Free energy of the Ising antiferromagnet in a field on the square-centred square–octagon lattice

The infinite square-centred square–octagon lattice has sites A to E in each cell (x,y). The bonds are A–B, A–C, A–D, A–E(0,−1), B–C, B–D(−1,0), B–E, C–D, C–E, D–E and their translates, where a bare letter means cell 0. Each site has a spin + or −, and δᵢⱼ is 1 for equal spins and 0 otherwise, while uᵢ is 1 for + and 0 for −. The Boltzmann weight has a factor (1/3)^δᵢⱼ for each bond and (3/2)^uᵢ for each site. Up to a shift of the energy's zero, that is H = −ΣJσᵢσⱼ − hΣσᵢ with βJ = −0.549 and βh = 0.203. Z sums these weights on a box of N sites with free boundaries. Bound p = lim (ln Z)/N, which is −βf per site.

Bounds are rounded outwards (lower ones down, upper ones up). Gaps and percentages come from the printed numbers.

Label sublattices by x + y mod 2, and give the states +, − independent probabilities (21/22, 1/22) on A₀, B₁, D₁ and E₀; (1/16, 15/16) on A₁, B₀, D₀ and E₁; (4/7, 3/7) on C. By Gibbs–Bogoliubov, p is at least any state's entropy plus its mean log weight, here 0.3041 + 0.5237 ln(1/3) + 0.5211 ln(3/2), so p ≥ −0.0600.

Order the sites by y, then x, then letter, and write the weight as a product of one factor W per site, which depends on that site and on a few earlier ones, its shield. Summing over the last site turns its W into a number R(shield), and so on backwards, so each site multiplies Z by between min R and max R. Moving a positive factor from some sites in one W to their translates in another leaves p unchanged, and can make R more even. Each site is numbered 0, and its shield 1, 2, … is the first k of its list, but always includes those before the semicolon, with which it interacts.
A: E(0,−1); D(−1,0), E(1,−1), E(−1,0), E(2,−1), E(3,−1), E(−2,0), E(4,−1), E(−3,0)
B: A, D(−1,0); E(1,−1), E(−1,0), E(2,−1), E(−2,0), E(3,−1), E(−3,0), E(4,−1)
C: B, A; E(1,−1), E(−1,0), E(2,−1), E(−2,0), E(3,−1), E(−3,0), E(4,−1)
D: C, A; B, E(1,−1), E(2,−1), E(−1,0), E(3,−1), E(−2,0), E(4,−1)
E: D, C, B; E(−1,0), E(−2,0), E(1,−1), E(2,−1), E(−3,0), E(3,−1)

With nothing moved, only the sites that interact with site 0 matter.
A: W = (1/3)^δ₀₁ · (3/2)^u₀, so R(+) = 1/2 + 1 = 3/2, R(−) = 3/2 + 1/3 = 11/6.
B: W = (1/3)^(δ₀₁ + δ₀₂) · (3/2)^u₀, so R(++) = 1/6 + 1 = 7/6, R(+−) = R(−+) = 1/2 + 1/3 = 5/6, R(−−) = 3/2 + 1/9 = 29/18.
C: W = (1/3)^(δ₀₁ + δ₀₂) · (3/2)^u₀, so R(++) = 1/6 + 1 = 7/6, R(+−) = R(−+) = 1/2 + 1/3 = 5/6, R(−−) = 3/2 + 1/9 = 29/18.
D: W = (1/3)^(δ₀₁ + δ₀₂) · (3/2)^u₀, so R(++) = 1/6 + 1 = 7/6, R(+−) = R(−+) = 1/2 + 1/3 = 5/6, R(−−) = 3/2 + 1/9 = 29/18.
E: W = (1/3)^(δ₀₁ + δ₀₂ + δ₀₃) · (3/2)^u₀, so R(+++) = 1/18 + 1 = 19/18, R(++−) = R(+−+) = R(−++) = 1/6 + 1/3 = 1/2, R(+−−) = R(−+−) = R(−−+) = 1/2 + 1/9 = 11/18, R(−−−) = 3/2 + 1/27 = 83/54.
Hence 3/2 × 5/6 × 5/6 × 5/6 × 1/2 ≤ e^(5p) ≤ 11/6 × 29/18 × 29/18 × 29/18 × 83/54, and −0.167 ≤ p ≤ 0.494.

At k = 1, move factors from 1,2 of C to 0,1 of B; 1,2 of D to 0,2 of C; 2,3 of E to 0,1 of C; 1,2 of E to 0,1 of D; 1 of A to 0 of E; 2 of B to 0 of D; 2 of C to 0 of A; 1 of C to 0 of B and 1 of E to 0 of D.
A: W = (1/3)^δ₀₁ · (3/2)^u₀ · (8/7)^(−u₀ + u₁), so R(+) = 1/2 + 8/7 = 23/14, R(−) = 21/16 + 1/3 = 79/48.
B: W = (1/3)^(δ₀₁ + δ₀₂) · (3/2)^u₀ · (9/7)^δ₀₁ · (5/4)^u₂ · (7/8)^u₀, so R(++) = 15/64 + 5/4 = 95/64, R(+−) = 9/16 + 1/3 = 43/48, R(−+) = 35/64 + 15/28 = 485/448, R(−−) = 21/16 + 1/7 = 163/112.
C: W = (1/3)^(δ₀₁ + δ₀₂) · (3/2)^u₀ · (7/9)^δ₁₂ · (4/3)^δ₀₂ · (7/5)^δ₀₁ · (8/7)^(u₁ + u₂), so R(++) = 0.316 + 1.016 = 1.332, R(+−) = 0.800 + 0.508 = 1.308, R(−+) = 0.762 + 0.533 = 1.295, R(−−) = 1.167 + 0.161 = 1.328.
D: W = (1/3)^(δ₀₁ + δ₀₂) · (3/2)^u₀ · (3/4)^δ₁₂ · (5/3)^δ₀₁ · (4/5)^u₀ · (5/6)^u₀, and R = 5/36 + 3/4 = 8/9 always.
E: W = (1/3)^(δ₀₁ + δ₀₂ + δ₀₃) · (3/2)^u₀ · (5/7)^δ₂₃ · (3/5)^δ₁₂ · (7/8)^u₀ · (6/5)^u₁, so R(+++) = 151/280, R(++−) = 69/200, R(+−+) = 23/40, R(+−−) = 79/168, R(−++) = 115/336, R(−+−) = 79/144, R(−−+) = 21/80 + 1/15 = 79/240, R(−−−) = 9/16 + 1/63 = 583/1008.
Hence, rounding outwards, 23/14 × 43/48 × 1.295 × 8/9 × 79/240 ≤ e^(5p) ≤ 79/48 × 95/64 × 1.332 × 8/9 × 583/1008, and −0.117 ≤ p ≤ 0.103.

Next, arbitrary moved factors are optimized for each side separately, the lower one by a local search. The upper bound is then the Markov entropy decomposition, which replaces the entropy per site by that of a site given its shield. Gaps are relative to Δ = p + 0.2027, the gain over uniformly random states, which is 0.227 at the midpoint of the best bounds.
k | shield states | p ≥ | p ≤ | gap/Δ | time
1 | 22 | −0.045 | 0.088 | 59% | 0.09 s
2 | 24 | −0.029 | 0.071 | 44% | 0.1 s
3 | 40 | 0.001 | 0.046 | 20% | 0.1 s
4 | 80 | 0.020 | 0.031 | 4.8% | 0.1 s
5 | 160 | 0.0224 | 0.0276 | 2.3% | 0.1 s
6 | 320 | 0.0235 | 0.0260 | 1.1% | 0.2 s
7 | 640 | 0.02428 | 0.02524 | 0.42% | 0.8 s
8 | 1,280 | 0.02446 | 0.02505 | 0.26% | 4 s
9 | 2,560 | 0.02464 | 0.02487 | 0.10% | 29 s

The Bethe approximation, 0.0891, lies 28% of Δ above the best upper bound. At k = 6, the upper bound is 0.494 with nothing moved, 0.3327 with one-site factors, 0.0302 with pairs, 0.0267 with triples and 0.0260 with four-site factors, as with all factors.

The local distribution that attains the k = 9 upper bound has, uncertified, ⟨δᵢⱼ⟩ = 0.321 and ⟨uᵢ⟩ = 0.526, against 0.262 and 0.521 in the product state. With the weight (3/2)^(uᵢ) changed to w^(uᵢ), the bounds on p are these.
w | product state ≥ | k = 6 ≥ | k = 6 ≤
8/7 | −0.201 | −0.1171 | −0.1146
5/4 | −0.155 | −0.0713 | −0.0688
4/3 | −0.122 | −0.0379 | −0.0355
3/2 | −0.060 | 0.0235 | 0.0260
5/3 | −0.005 | 0.0793 | 0.0817
2 | 0.092 | 0.1774 | 0.1797
3 | 0.315 | 0.4029 | 0.4050